Raising a 2-RDM bound without knowing the answer: 8 electrons in 7 orbitals of triplet carbonyl selenide

Triplet carbonyl selenide (COSe, SMILES O=C=[Se]). It lies in the xy plane. Bond lengths in Å: O–C 1.16; C–Se 1.96. We keep 8 electrons in 7 atom-centred combinations of ROHF/def2-SVP orbitals of the triplet, and freeze the other 40. They are 1 = sp(C→Se), 2 = sp(Se→C), 3 = p(O), 4 = p(C), 5 = pz(O), 6 = pz(C), 7 = p(Se).

H = Σ h_pq E_pq + ½ Σ (pq|rs)(E_pq E_rs − δ_qr E_ps), where E_pq = a_p†a_q + b_p†b_q, and a and b annihilate up and down electrons. Our bounds are for this finite model, defined by these rounded integrals, with h_pq = h_qp, (pq|rs) = (qp|rs) = (rs|pq) and all others zero. Repulsion integrals under 3 were replaced by their mean field. All energies are in millihartree.
h11 = −3417, h22 = −2409, h33 = −3541, h44 = −3172, h55 = −3545, h66 = −3182, h77 = −2152, h12 = −344, h13 = 24, h14 = 115, h17 = 10, h23 = 6, h24 = 63, h27 = 26, h34 = −183, h37 = −9, h47 = −54, h56 = −166
(11|11) = 741, (11|22) = 365, (11|33) = 329, (11|44) = 577, (11|55) = 327, (11|66) = 591, (11|77) = 282, (22|22) = 491, (22|33) = 211, (22|44) = 286, (22|55) = 208, (22|66) = 297, (22|77) = 405, (33|33) = 808, (33|44) = 373, (33|55) = 733, (33|66) = 374, (33|77) = 188, (44|44) = 637, (44|55) = 365, (44|66) = 559, (44|77) = 233, (55|55) = 821, (55|66) = 382, (55|77) = 186, (66|66) = 627, (66|77) = 244, (77|77) = 435
(12|12) = 12, (13|13) = 4, (14|14) = 78, (16|16) = 84, (24|24) = 8, (27|27) = 33, (34|34) = 6, (35|35) = 41, (46|46) = 37, (56|56) = 7
(11|12) = 28, (11|13) = 23, (11|14) = −46, (11|17) = 5, (11|34) = −10, (11|47) = 5, (11|56) = −12, (22|12) = 14, (22|13) = 9, (22|14) = −38, (22|24) = −22, (22|47) = 8, (22|56) = −6, (33|12) = 6, (33|14) = −26, (33|17) = −6, (33|23) = −11, (33|24) = 13, (33|27) = −11, (33|34) = 4, (33|56) = −4, (44|12) = 15, (44|13) = 3, (44|14) = 3, (44|24) = 24, (44|27) = −5, (44|47) = −5, (55|12) = 6, (55|14) = −23, (55|17) = −6, (55|23) = −10, (55|24) = 12, (55|27) = −9, (55|34) = 3, (55|56) = −5, (66|12) = 13, (66|13) = 9, (66|14) = −21, (66|24) = 17, (66|27) = −4, (77|13) = 5, (77|14) = −21, (77|24) = −14, (77|47) = 4, (77|56) = −5
(12|14) = −6, (12|24) = −4, (13|14) = −9, (14|17) = 3, (14|24) = 8, (14|27) = 9, (14|34) = −4, (14|47) = −6, (14|56) = −3, (15|16) = −9, (15|46) = −3, (16|26) = 3, (16|45) = −3, (16|46) = 14, (24|27) = 4, (24|47) = −3, (26|46) = 3, (34|56) = 4, (35|46) = 4

We want a good lower bound on the energy E of the lowest triplet, and will compare with a trial state only at the end. The variational 2-RDM (two-electron reduced density matrix) lower bound, or bootstrap, is a semidefinite program. Its unknowns are the one- and two-body moments (expectation values), and it minimizes ⟨H⟩ under conditions that the true state meets. The moments that it finds, the minimizer, need not be those of any state. They can be taken real, and averaged over spin rotations and the changes of orbitals' signs that leave H unchanged. For an open shell, averaging over rotations makes the program smaller but the bound weaker. We start with the sum rules ⟨N⟩ = 8, ⟨E_pq N⟩ = 8⟨E_pq⟩ and ⟨S²⟩ = 2, and with ⟨O†O⟩ ≥ 0 for every O that removes two electrons (the P condition), adds two (Q) or moves one (G). At each step we try further conditions, going on to larger ones, up to a limit, if none gains much. We shortlist them by their results, and from that list keep the cheapest that gains at least two thirds as much as the best.

For orbital 1, say, α1 = a1†a1, β1 = b1†b1, α1′ = 1 − α1, n1 = E11, q1 = n1 − 1, S1 is its spin, and s1 projects on single occupation. Numbers are computed in floating point unless they are called proved. Proved bounds are rounded outwards. Unproved energies and gains can be off by 1 in their last digit, as we round them so that they add up. Working uses the printed numbers, an expectation value given without working uses the unrounded moments, and a 0 may be a small number rounded.

Step 1. P, Q and G give −15561.478. We show a few of the moments, rounded, in units of 10⁻⁴.
moment | meaning | minimizer
q3 | excess electrons in p(O) | 5669
q5 | excess electrons in pz(O) | 3964
q6 | excess electrons in pz(C) | −3809
q5q6 | excess electrons in pz(O) times excess electrons in pz(C) | −4724
q1q2 | excess electrons in sp(C→Se) times excess electrons in sp(Se→C) | −2442
q1q6 | excess electrons in sp(C→Se) times excess electrons in pz(C) | −2001
S5·S6 | spin correlation of pz(O) and pz(C) | −3839
S1·S2 | spin correlation of sp(C→Se) and sp(Se→C) | −2872
S3·S4 | spin correlation of p(O) and p(C) | −1485
E65 | an electron from pz(O) to pz(C) | 8317
E21 | an electron from sp(C→Se) to sp(Se→C) | 7553
E34E65 | electrons from p(C) to p(O) and from pz(O) to pz(C) | 6544

Erdahl's T1 condition is ⟨O†O + OO†⟩ ≥ 0 for any sum O of products of three annihilators. The three-body terms cancel. T2 is like T1, but for products of a creator followed by two annihilators. The negative eigenvalues of the whole T1 matrix, over spin orbitals, add up to −5047 in those units, with most weight on products of the orbitals 567 (7%), 126 (4%), 234 (4%) and 124 (4%). Those of T2 add up to −22227, led by 1†56 (2%), 1†12 (2%), 6†56 (2%) and 7†56 (2%).

To find the numbered tests, we scan thousands of simple inequalities at the minimizer, and pick a few that it breaks, favouring short ones with a large estimated gain.

(1) X = α5 + α6 + β7 − β5 − β6 takes integer values, so X(X − 1) ≥ 0.
⟨½X(X − 1)⟩ = ⟨β5 + β6 − α5β5 + α5α6 − β5α6 − α5β6 + β5β6 + α5β7 − β5β7 − α6β6 + α6β7 − β6β7⟩ = 6982 + 3095 − 4366 + 78 − 2637 − 2637 + 78 + 3594 − 3667 − 521 + 1532 − 1669 = −138, which is impossible.

(2) While p(Se) holds one electron, the other orbitals have spin ½ or 3/2, to make 1 in all. Then S7·S = ½(S² + S7² − (S − S7)²) is 1 or −½. So S7·S ≤ s7.
⟨S7·S⟩ = ⟨¾ s7 + S1·S7 + S2·S7 + S3·S7 + S4·S7 + S5·S7 + S6·S7⟩ = ¾(9533) + (−21) + 979 + 517 + 819 + 109 + 205 ≈ 9758
⟨s7 − S7·S⟩ = 9533 − 9758 = −225, which is impossible.

T2′ extends T2 by letting each of its two squares add its own single annihilators, on any of the same orbitals, to O. Braces limit O to some orbitals. Three sets in braces give the orbitals for each of O's three factors. Doublet or quartet limits O to that spin. We can ask that a few orbitals have a positive reduced density matrix, with only the electron numbers and spins that the other orbitals can complete. Its higher moments are new unknowns, shared with any other condition on those orbitals.
A condition's cost is its number of Lagrange multipliers: one for an equation or inequality, and r(r + 1)/2 for each spin block with r rows, which makes 3724 for P, Q and G. Its least eigenvalue is that of its matrix at the current minimizer, in the moments' units, with a row for each distinct product of operators. Its gain is the rise in the bound when we add it and solve again. A density matrix has a row for each allowed state. Higher moments are chosen to make the least eigenvalue as large as possible, even where kept conditions share them.
To search for good orbitals for a type of condition, we estimate the gains of many choices, solve with up to three of the most promising, and list the best. Other candidates may just take the orbitals of a numbered test. In all we solve with 16 conditions, and list 9.
condition | cost | least eigenvalue | gain
(2) alone | 1 | – | 0.475
(1) alone | 1 | – | 0.411
(2) for every choice of orbitals | 7 | – | 0.475
T1 on {5,6,7} | 37 | −168 | 0.874
T2′ on {1,2} | 81 | −50 | 0.450
density matrix of {1,2,6} | 104 | −6.0 | 1.979
density matrix of {5,6,7} | 104 | −19 | 1.083
T2′ on {1,2,4,7}†{5}{6} | 220 | −185 | 1.656
quartet T2 on {1,2,4,6}†{1,5,6}{2,5,6} | 300 | −88 | 1.472
We keep the density matrix of {1,2,6}, and the bound rises to −15559.499.

Step 2. From here on we mostly pick moments that have changed a lot, or that a test below depends on.
moment | meaning | last minimizer | minimizer
s4 | p(C) singly occupied | 6332 | 6359
S1·S7 | spin correlation of sp(C→Se) and p(Se) | −21 | −111
S2·S3 | spin correlation of sp(Se→C) and p(O) | 116 | 174
S5·S6 | spin correlation of pz(O) and pz(C) | −3839 | −3868
E21 | an electron from sp(C→Se) to sp(Se→C) | 7553 | 7580

The negative eigenvalues of T1 add up to −4462, led by 567 (7%), 234 (4%), 123 (3%) and 127 (3%). Those of T2 add up to −18717, led by 7†56 (2%), 6†56 (2%), 1†56 (2%) and 3†12 (1%).

(3) This tests the spins and occupations of pz(O), pz(C) and p(Se) with the T1 operators u = a5a6b7, v = a5b6a7 and w = b5a6a7, writing (u,v) for ⟨u†v + vu†⟩.
(u,u) = ⟨α5α6β7 + α5′α6′β7′⟩ = ⟨1 − α5 − α6 − β7 + α5α6 + α5β7 + α6β7⟩ = 10000 − 6961 − 3111 − 5241 + 73 + 3618 + 1565 = −57, which is already impossible
(v,v) = ⟨α5β6α7 + α5′β6′α7′⟩ = ⟨1 − α5 − β6 − α7 + α5β6 + α5α7 + β6α7⟩ = 10000 − 6961 − 3111 − 5241 + 2652 + 3677 + 1565 = 2581
(w,w) = ⟨β5α6α7 + β5′α6′α7′⟩ = ⟨1 − β5 − α6 − α7 + β5α6 + β5α7 + α6α7⟩ = 10000 − 6961 − 3111 − 5241 + 2652 + 3618 + 1696 = 2653
(u,v) = ⟨−a6†b7†b6a7⟩ = 132
(u,w) = ⟨−a5†b7†b5a7⟩ = 59
(v,w) = ⟨−a5†b6†b5a6⟩ = −2579
For O = 2u − v − w, (O,O) = 4(−57) + 2581 + 2653 − 4(132) − 4(59) + 2(−2579) = −916, which is impossible.

(4) This tests the spins and occupations of pz(O), pz(C) and p(Se) with the T2 operators u = a7†a5a6, v = b7†a5b6 and w = b7†b5a6.
(u,u) = ⟨α5α6α7′ + α5′α6′α7⟩ = ⟨α7 + α5α6 − α5α7 − α6α7⟩ = 5241 + 73 − 3677 − 1696 = −59, which is already impossible
(v,v) = ⟨α5β6β7′ + α5′β6′β7⟩ = ⟨β7 + α5β6 − α5β7 − β6β7⟩ = 5241 + 2652 − 3618 − 1696 = 2579
(w,w) = ⟨β5α6β7′ + β5′α6′β7⟩ = ⟨β7 + β5α6 − β5β7 − α6β7⟩ = 5241 + 2652 − 3677 − 1565 = 2651
(u,v) = ⟨a6†b7†b6a7⟩ = −132
(u,w) = ⟨a5†b7†b5a7⟩ = −59
(v,w) = ⟨−a5†b6†b5a6⟩ = −2579
For O = 2u + v + w, (O,O) = 4(−59) + 2579 + 2651 + 4(−132) + 4(−59) + 2(−2579) = −928, which is impossible.

(5) X = q3 + q4, the electrons in p(O) and p(C) less 2, takes integer values, so X² ≥ X.
⟨X⟩ = ⟨q3 + q4⟩ = 5692 + 135 = 5827
⟨X²⟩ = ⟨2 − s3 − s4 + 2 q3q4⟩ = 20000 − 4092 − 6359 + 2(−1950) = 5649
⟨½X(X − 1)⟩ = ½(5649) − ½(5827) = −89, which is impossible.

We solve with 21 conditions, and list 12.
condition | cost | least eigenvalue | gain
(3) alone | 1 | – | 0.656
(5) alone | 1 | – | 0.276
(5) for every choice of orbitals | 21 | – | 0.278
T1 on {5,6,7} | 37 | −154 | 0.672
density matrix of {1,5,6} | 104 | −7.1 | 1.262
density matrix of {5,6,7} | 104 | −16 | 0.899
T2′ on {1,2,4,7}†{5}{6} | 220 | −176 | 1.603
T2 on {5,6,7} | 423 | −165 | 0.753
quartet T2 on {1,2,3,4,7}†{1,3,4}{2,3,4} | 465 | −84 | 1.066
T2′ on {5,6,7} | 606 | −167 | 0.753
T2′ on {1,2,3,4,7}†{5,6}{5,6} | 610 | −180 | 1.993
T1 on {1,2,5,6,7} | 875 | −160 | 2.758
We keep T2′ on {1,2,3,4,7}†{5,6}{5,6}, and the bound rises to −15557.506.

Step 3.
moment | meaning | last minimizer | minimizer
s7 | p(Se) singly occupied | 9425 | 9528
q5q6 | excess electrons in pz(O) times excess electrons in pz(C) | −4693 | −4727
S5·S7 | spin correlation of pz(O) and p(Se) | 89 | −22
S6·S7 | spin correlation of pz(C) and p(Se) | 197 | 85
E65 | an electron from pz(O) to pz(C) | 8348 | 8368

The negative eigenvalues of T1 add up to −3632, led by 126 (5%), 234 (4%), 127 (4%) and 123 (4%). Those of T2 add up to −16386, led by 6†56 (2%), 1†34 (2%), 6†12 (1%) and 4†12 (1%).

(6) X = q1 + q2 + q7, the electrons in sp(C→Se), sp(Se→C) and p(Se) less 3, takes integer values, so X² ≥ X.
⟨X⟩ = ⟨q1 + q2 + q7⟩ = 3593 + 21 + 381 = 3995
⟨X²⟩ = ⟨3 − s1 − s2 − s7 + 2 q1q2 + 2 q1q7 + 2 q2q7⟩ = 30000 − 4748 − 6469 − 9528 + 2(−2435) + 2(67) + 2(−286) = 3947
⟨½X(X − 1)⟩ = ½(3947) − ½(3995) = −24, which is impossible.

(7) This tests the amplitude for moving two electrons from sp(C→Se) to pz(O) and pz(C) with the T1 operators u = a5a6b6, v = a1b1a6, w = a2b2a6 and x = a4b4a5.
(u,u) = ⟨α5α6β6 + α5′α6′β6′⟩ = ⟨1 − α5 − α6 − β6 + α5α6 + α5β6 + α6β6⟩ = 68
(v,v) = ⟨α1β1α6 + α1′β1′α6′⟩ = ⟨1 − α1 − β1 − α6 + α1β1 + α1α6 + β1α6⟩ = 1666
(w,w) = ⟨α2β2α6 + α2′β2′α6′⟩ = ⟨1 − α2 − β2 − α6 + α2β2 + α2α6 + β2α6⟩ = 1814
(x,x) = ⟨α4β4α5 + α4′β4′α5′⟩ = ⟨1 − α4 − β4 − α5 + α4β4 + α4α5 + β4α5⟩ = 2193
(u,v) = ⟨−a5†b6†b1a1⟩ = −313
(u,w) = ⟨−a5†b6†b2a2⟩ = 28
(u,x) = ⟨a6†b6†b4a4⟩ = −102
(v,w) = ⟨a2†b2†b1a1⟩ = 1125
(v,x) = 0
(w,x) = 0
For O = 20u + 6v − 4w + x, (O,O) = 400(68) + 36(1666) + 16(1814) + 2193 + 240(−313) − 160(28) + 40(−102) − 48(1125) + 12(0) − 8(0) = −19287, which is impossible.

We solve with 16 conditions, and list 8.
condition | cost | least eigenvalue | gain
(7) alone | 1 | – | 0.201
(6) for every choice of orbitals | 35 | – | 0.026
T2′ on {1,2} | 81 | 32 | 0.000
T1 on {1,2,3,4,7} | 875 | −126 | 3.315
T1 on {1,2,5,6,7} | 875 | −100 | 1.479
density matrix of {1,2,3,4} | 878 | −2.9 | 3.986
quartet T2 on {1,2,3,4,7}†{1,3,4,6}{2,3,4,6} | 1275 | −81 | 1.027
T2′ on {1,3,4}†{1,2,4}{1,3,4} | 1446 | −85 | 1.493
We keep T1 on {1,2,3,4,7}, and the bound rises to −15554.191.

Step 4.
moment | meaning | last minimizer | minimizer
S1·S3 | spin correlation of sp(C→Se) and p(O) | 11 | −31
S1·S7 | spin correlation of sp(C→Se) and p(Se) | −72 | −134
S2·S5 | spin correlation of sp(Se→C) and pz(O) | 114 | 161
E21 | an electron from sp(C→Se) to sp(Se→C) | 7536 | 7569
E51E45 | electrons from sp(C→Se) to pz(O) and from pz(O) to p(C) | −1479 | −1535

The negative eigenvalues of T1 add up to −1981, led by 126 (6%), 156 (6%), 456 (5%) and 146 (5%). Those of T2 add up to −10569, led by 6†56 (3%), 5†56 (2%), 1†56 (2%) and 6†16 (2%).

(8) Let T = S5 + S6, the spin of pz(O) and pz(C), and R = S − T. They must couple to spin 1, so T·S = ½(S² + T² − R²) is 0 if T² = 0, and otherwise has these ranges: T² = ¾, −½ to 1; T² = 2, −1 to 2. So 4 T² − 3 T·S ≥ 0.
⟨T²⟩ = ⟨¾ s5 + ¾ s6 + 2 S5·S6⟩ = ¾(5163) + ¾(5120) + 2(−3814) ≈ 84
⟨T·R⟩ = ⟨S1·S5 + S2·S5 + S3·S5 + S4·S5 + S5·S7 + S1·S6 + S2·S6 + S3·S6 + S4·S6 + S6·S7⟩ = −273 + 161 + 121 + (−292) + (−20) + 316 + (−117) + (−96) + 320 + 69 = 189
With T·S = T² + T·R, ⟨4 T² − 3 T·S⟩ = ⟨T² − 3 T·R⟩ = 84 − 3(189) = −483, which is impossible.

(9) This tests the amplitude for moving an electron from sp(C→Se) to p(C) with the T1 operators u = b1a5a6, v = b4a5a6, w = a1a5b6 and x = a4a5b6.
(u,u) = ⟨β1α5α6 + β1′α5′α6′⟩ = ⟨1 − β1 − α5 − α6 + β1α5 + β1α6 + α5α6⟩ = 13
(v,v) = ⟨β4α5α6 + β4′α5′α6′⟩ = ⟨1 − β4 − α5 − α6 + β4α5 + β4α6 + α5α6⟩ = 27
(w,w) = ⟨α1α5β6 + α1′α5′β6′⟩ = ⟨1 − α1 − α5 − β6 + α1α5 + α1β6 + α5β6⟩ = 2374
(x,x) = ⟨α4α5β6 + α4′α5′β6′⟩ = ⟨1 − α4 − α5 − β6 + α4α5 + α4β6 + α5β6⟩ = 2375
(u,v) = ⟨−b4†b1 + b4†b1α5 + b4†b1α6⟩ = −10
(u,w) = ⟨−a1†b6†b1a6⟩ = 210
(u,x) = ⟨−a4†b6†b1a6⟩ = 94
(v,w) = ⟨−a6†b4†b6a1⟩ = 94
(v,x) = ⟨−a4†b6†b4a6⟩ = 213
(w,x) = ⟨−a4†a1 + a4†a1α5 + a4†a1β6⟩ = −116
For O = 8u + 6v − w − x, (O,O) = 64(13) + 36(27) + 2374 + 2375 + 96(−10) − 16(210) − 16(94) − 12(94) − 12(213) + 2(−116) = −3187, which is impossible.

We solve with 16 conditions, and list 8.
condition | cost | least eigenvalue | gain
(8) alone | 1 | – | 0.429
(9) with any coefficients | 10 | −31 | 0.183
T1 on {1,4,5,6} | 220 | −86 | 0.742
T2′ on {1,5,6} | 606 | −64 | 0.428
density matrix of {1,4,5,6} | 878 | −3.0 | 2.662
density matrix of {1,2,3,4} | 878 | −1.7 | 2.141
T2′ on {1,4,5,6}†{5,6}{1,4,6} | 1588 | −123 | 1.632
quartet T2 on {1,2,3,4,6,7}†{1,4,5,6}{2,4,5,6} | 1830 | −55 | 0.438
We keep the density matrix of {1,4,5,6}, and the bound rises to −15551.529.

Step 5.
moment | meaning | last minimizer | minimizer
S1·S6 | spin correlation of sp(C→Se) and pz(C) | 316 | 250
S2·S6 | spin correlation of sp(Se→C) and pz(C) | −117 | −60
S5·S7 | spin correlation of pz(O) and p(Se) | −20 | 38
E21 | an electron from sp(C→Se) to sp(Se→C) | 7569 | 7623
E43 | an electron from p(O) to p(C) | 5842 | 5882

The negative eigenvalues of T1 add up to −1841, led by 126 (8%), 125 (5%), 256 (4%) and 356 (4%). Those of T2 add up to −8625, led by 5†12 (2%), 1†34 (2%), 3†12 (2%) and 1†36 (2%).

We solve with 17 conditions, and list 7.
condition | cost | least eigenvalue | gain
T1 on {1,2,5,6} | 220 | −76 | 0.371
quartet T2 on {1,2,3,4,5,6}†{1,3,4,6}{2,3,4,6} | 1830 | −30 | 0.270
T2′ on {1,2,5,6}†{1,2,5}{2,5,6} | 2380 | −57 | 0.325
T1 on {1,2,3,4,5,6} | 2695 | −103 | 1.883
T2′ on {1,2,3,4} | 2928 | −68 | 1.013
quartet T2 on {1,2,3,4,5,6,7}†{1,3,4,5,6}{2,3,4,5,6} | 5565 | −59 | 1.071
T2 on {1,2,3,5,6}†{1,2,6}{1,2,4,5} | 6085 | −47 | 0.308
We keep T1 on {1,2,3,4,5,6}, and the bound rises to −15549.646.

Step 6.
moment | meaning | last minimizer | minimizer
q6q7 | excess electrons in pz(C) times excess electrons in p(Se) | −34 | −107
S1·S7 | spin correlation of sp(C→Se) and p(Se) | −103 | −14
S2·S6 | spin correlation of sp(Se→C) and pz(C) | −60 | −111
E42 | an electron from sp(Se→C) to p(C) | −3193 | −3235
E65 | an electron from pz(O) to pz(C) | 8351 | 8389

The negative eigenvalues of T2 add up to −5056, led by 1†36 (2%), 1†34 (2%), 5†56 (2%) and 3†12 (2%).

We solve with 8 conditions, and list 4.
condition | cost | least eigenvalue | gain
density matrix of {1,2,4,7} | 878 | −0.89 | 1.571
T2′ on {1,2,4,7} | 2928 | −29 | 0.452
quartet T2 on {1,2,3,4,5,6,7}†{1,3,4,5,6}{2,3,4,5,6} | 5565 | −25 | 0.391
T2′ on {1,2,3,4,7}†{2,3,4}{1,2,4,7} | 7140 | −86 | 2.582
We keep T2′ on {1,2,3,4,7}†{2,3,4}{1,2,4,7}, and the bound rises to −15547.064.

Step 7.
moment | meaning | last minimizer | minimizer
S1·S7 | spin correlation of sp(C→Se) and p(Se) | −14 | 65
S2·S5 | spin correlation of sp(Se→C) and pz(O) | 143 | 191
S2·S6 | spin correlation of sp(Se→C) and pz(C) | −111 | −164
E21 | an electron from sp(C→Se) to sp(Se→C) | 7614 | 7637
E65 | an electron from pz(O) to pz(C) | 8389 | 8414

The negative eigenvalues of T1 add up to −540, led by 567 (9%), 127 (6%), 556 (5%) and 366 (5%). Those of T2 add up to −2762, led by 6†56 (3%), 5†56 (3%), 5†36 (2%) and 7†56 (2%).

We solve with 10 conditions, and list 7.
condition | cost | least eigenvalue | gain
density matrix of {3,4,5,7} | 878 | −0.53 | 0.707
density matrix of {1,2,4,7} | 878 | −0.58 | 0.583
T2′ on {1,2,5,6} | 2928 | −27 | 0.116
all of T1 | 6958 | −60 | 0.760
T2′ on {1,2,3,4,5,6}†{5,6}{1,2,3,4,5,6} | 10263 | −78 | 0.628
T2′ on {3,4,5,6,7} | 10455 | −49 | 0.861
T2 on {1,2,3,4,5,6}†{1,2,5,6}{1,2,3,4,5,6} | 22098 | −47 | 0.837
We keep the density matrix of {3,4,5,7}, and the bound rises to −15546.357.

We stop here, as the conditions' gains have become small next to their total so far.

How much is still missing? The bound has risen by 15.121, while the sum of T2's negative eigenvalues, in units of 10⁻³, has gone from −2223 to −264. But that sum can't see what T2 itself misses, so a small one doesn't mean a small gap. To know, we need an upper bound.
A configuration lists the number of electrons in each orbital. The upper bound comes from a trial state, here the lowest triplet eigenvector, at −15540.061. Its main configurations, with their weights rounded down, are 1121111 15.0%, 2120111 7.8%, 2111201 7.5%, 1121201 7.4%, 2021111 7.2%, 1112201 6.4%. So the gap was 21.417 and is now 6.296, with 71% of it closed.

These seven additions cost 13180. Leaving out each addition in turn would lose 0.234, 0.928, 0.339, 1.210, 0.848, 2.404 and 0.707. For comparison, P, Q and G would leave 9.171 with all of T1 at a cost of 6958, or 1.393 with all of T2′ at a cost of 74781.

For the member of the multiplet with Sz = S, which S₊ annihilates, instead of the average over rotations, P, Q and G alone would cost 10675 and leave an energy gap of 7.919.

For the conditions that we kept, the Lagrange multipliers write H as a constant plus terms with nonnegative expectation values (a sum-of-squares certificate, too long to print). Rounding them and the trial state, checking in exact arithmetic and rounding the result outwards proves −15546.357 ≤ E ≤ −15540.061.
Evaluating the certificate in the trial state shows where the remaining gap is, rounded so as to add up: 0.058 in P, 0.570 in Q, 1.477 in G, 0.364 in the density matrix of {1,2,6}, 0.201 in T2′ on {1,2,3,4,7}†{5,6}{5,6}, 0.268 in T1 on {1,2,3,4,7}, 0.506 in the density matrix of {1,4,5,6}, 0.716 in T1 on {1,2,3,4,5,6}, 1.695 in T2′ on {1,2,3,4,7}†{2,3,4}{1,2,4,7} and 0.441 in the density matrix of {3,4,5,7}.